Local energies for the Bose–Hubbard model on a graph of seven sites and twelve bonds

The bonds ⟨ij⟩ are 1–2, 2–3, 2–4, 3–5, 3–6, 3–7, 4–5, 4–6, 4–7, 5–6, 5–7, 6–7. N bosons have H = −Σ t(bᵢ†bⱼ + bⱼ†bᵢ) + Σ U nᵢ(nᵢ − 1)/2. Enclose the lowest eigenvalue E₀ for
  (a) N = 2; t = 2 on 2–3, 2–4 and 1 elsewhere; U = −2 on sites 1, 3, 4 and 8 elsewhere
  (b) N = 2; t = 1; U = −1

Bounds are rounded outwards (lower ones down, upper ones up). Percentages come from the rounded numbers as printed.

(a) Use the symmetric wavefunction ψ of the N positions, labelled by the sites' occupations. A hop from a site with n bosons then carries a factor n. No off-diagonal element is positive, so by Perron–Frobenius some ground state is nonnegative and has every symmetry. Up to the site permutations (5 6 7), (3 4) and (5 6), the amplitudes (with their weights) are ψ₁ on 2000000 (1), ψ₂ on 1100000 (2), ψ₃ on 1010000 (4), ψ₄ on 1000100 (6), ψ₅ on 0200000 (1), ψ₆ on 0110000 (4), ψ₇ on 0100100 (6), ψ₈ on 0020000 (2), ψ₉ on 0011000 (2), ψ₁₀ on 0010100 (12), ψ₁₁ on 0000200 (3), ψ₁₂ on 0000110 (6). The weight w counts the configurations that share an amplitude, times N!/Π nᵢ!. H is symmetric for the squared norm Σ wψ², and ⟨H⟩ = Σ wψ(Hψ)/Σ wψ². On the amplitudes, H acts as
  (Hψ)₁ = −2ψ₁ − 2ψ₂
  (Hψ)₂ = −ψ₁ − 4ψ₃ − ψ₅
  (Hψ)₃ = −2ψ₂ − 3ψ₄ − ψ₆
  (Hψ)₄ = −2ψ₃ − 2ψ₄ − ψ₇
  (Hψ)₅ = −2ψ₂ + 8ψ₅ − 8ψ₆
  (Hψ)₆ = −ψ₃ − 2ψ₅ − 3ψ₇ − 2ψ₈ − 2ψ₉
  (Hψ)₇ = −ψ₄ − 2ψ₆ − 2ψ₇ − 4ψ₁₀
  (Hψ)₈ = −4ψ₆ − 2ψ₈ − 6ψ₁₀
  (Hψ)₉ = −4ψ₆ − 6ψ₁₀
  (Hψ)₁₀ = −2ψ₇ − ψ₈ − ψ₉ − 2ψ₁₀ − ψ₁₁ − 2ψ₁₂
  (Hψ)₁₁ = −4ψ₁₀ + 8ψ₁₁ − 4ψ₁₂
  (Hψ)₁₂ = −4ψ₁₀ − 2ψ₁₁ − 2ψ₁₂
The row sums are −4, −6, −6, −5, −2, −10, −9, −12, −10, −9, 0, −8, so E₀ ≥ −12 (Gershgorin).

For any positive ψ, the lowest level is a weighted average of the entry-by-entry ratios Hψ/ψ, as the overlap of ψ with that nonnegative ground state shows. So the least ratio is a lower bound (Barta), while ⟨H⟩ is an upper bound. ψ = (1, 2, 2, 2, 3, 5, 4, 6, 5, 4, 2, 3) gives Hψ = (−6, −12, −15, −12, −20, −42, −36, −56, −44, −35, −12, −26), with ratios of about −6, −6, −7.5, −6, −6.67, −8.4, −9, −9.33, −8.8, −8.75, −6, −8.67. The least gives E₀ ≥ −28/3 ≥ −9.3334, and ⟨H⟩ = (−6 − 48 − 120 − 144 − 60 − 840 − 864 − 672 − 440 − 1680 − 72 − 468)/(1 + 8 + 16 + 24 + 9 + 100 + 96 + 72 + 50 + 192 + 12 + 54) = −2707/317 ≤ −8.5394.

ψ = (1, 3, 4, 3, 8, 14, 11, 18, 14, 11, 5, 8) gives Hψ = (−8, −25, −29, −25, −54, −117, −97, −158, −122, −97, −36, −70), with ratios of about −8, −8.33, −7.25, −8.33, −6.75, −8.36, −8.82, −8.78, −8.71, −8.82, −7.2, −8.75. The least gives E₀ ≥ −97/11 ≥ −8.8182, and ⟨H⟩ = (−8 − 150 − 464 − 450 − 432 − 6552 − 6402 − 5688 − 3416 − 12804 − 540 − 3360)/(1 + 18 + 64 + 54 + 64 + 784 + 726 + 648 + 392 + 1452 + 75 + 384) = −2237/259 ≤ −8.6370.

Hence −8.8182 ≤ E₀ ≤ −8.6370, a gap of 2.7% of the trial energy's depth below the best unsymmetrized configuration (at −2). Numerically (uncertified) E₀ ≈ −8.6548, so the lower bound has 90% of the slack.

(b) Now
  (Hψ)₁ = −ψ₁ − 2ψ₂
  (Hψ)₂ = −ψ₁ − 2ψ₃ − ψ₅
  (Hψ)₃ = −ψ₂ − 3ψ₄ − ψ₆
  (Hψ)₄ = −2ψ₃ − 2ψ₄ − ψ₇
  (Hψ)₅ = −2ψ₂ − ψ₅ − 4ψ₆
  (Hψ)₆ = −ψ₃ − ψ₅ − 3ψ₇ − ψ₈ − ψ₉
  (Hψ)₇ = −ψ₄ − 2ψ₆ − 2ψ₇ − 2ψ₁₀
  (Hψ)₈ = −2ψ₆ − ψ₈ − 6ψ₁₀
  (Hψ)₉ = −2ψ₆ − 6ψ₁₀
  (Hψ)₁₀ = −ψ₇ − ψ₈ − ψ₉ − 2ψ₁₀ − ψ₁₁ − 2ψ₁₂
  (Hψ)₁₁ = −4ψ₁₀ − ψ₁₁ − 4ψ₁₂
  (Hψ)₁₂ = −4ψ₁₀ − 2ψ₁₁ − 2ψ₁₂
The row sums are −3, −4, −5, −5, −7, −7, −7, −9, −8, −8, −9, −8, so E₀ ≥ −9.

ψ = (1, 1, 1, 1, 2, 3, 3, 5, 5, 5, 6, 6) gives Hψ = (−3, −5, −7, −7, −16, −22, −23, −41, −36, −41, −50, −44), with ratios of about −3, −5, −7, −7, −8, −7.33, −7.67, −8.2, −7.2, −8.2, −8.33, −7.33. The least gives E₀ ≥ −25/3 ≥ −8.3334, and ⟨H⟩ = (−3 − 10 − 28 − 42 − 32 − 264 − 414 − 410 − 360 − 2460 − 900 − 1584)/(1 + 2 + 4 + 6 + 4 + 36 + 54 + 50 + 50 + 300 + 108 + 216) = −2169/277 ≤ −7.8303.

ψ = (1, 2, 2, 2, 4, 5, 5, 10, 8, 9, 11, 10) gives Hψ = (−5, −9, −13, −13, −28, −39, −40, −74, −64, −72, −87, −78), with ratios of about −5, −4.5, −6.5, −6.5, −7, −7.8, −8, −7.4, −8, −8, −7.91, −7.8. The least gives E₀ ≥ −8, and ⟨H⟩ = (−5 − 36 − 104 − 156 − 112 − 780 − 1200 − 1480 − 1024 − 7776 − 2871 − 4680)/(1 + 8 + 16 + 24 + 16 + 100 + 150 + 200 + 128 + 972 + 363 + 600) ≤ −7.8448.

Hence −8 ≤ E₀ ≤ −7.8448, a gap of 2.3% of the trial energy's depth below the best unsymmetrized configuration (at −1). Numerically E₀ ≈ −7.8662, so the lower bound has 86% of the slack.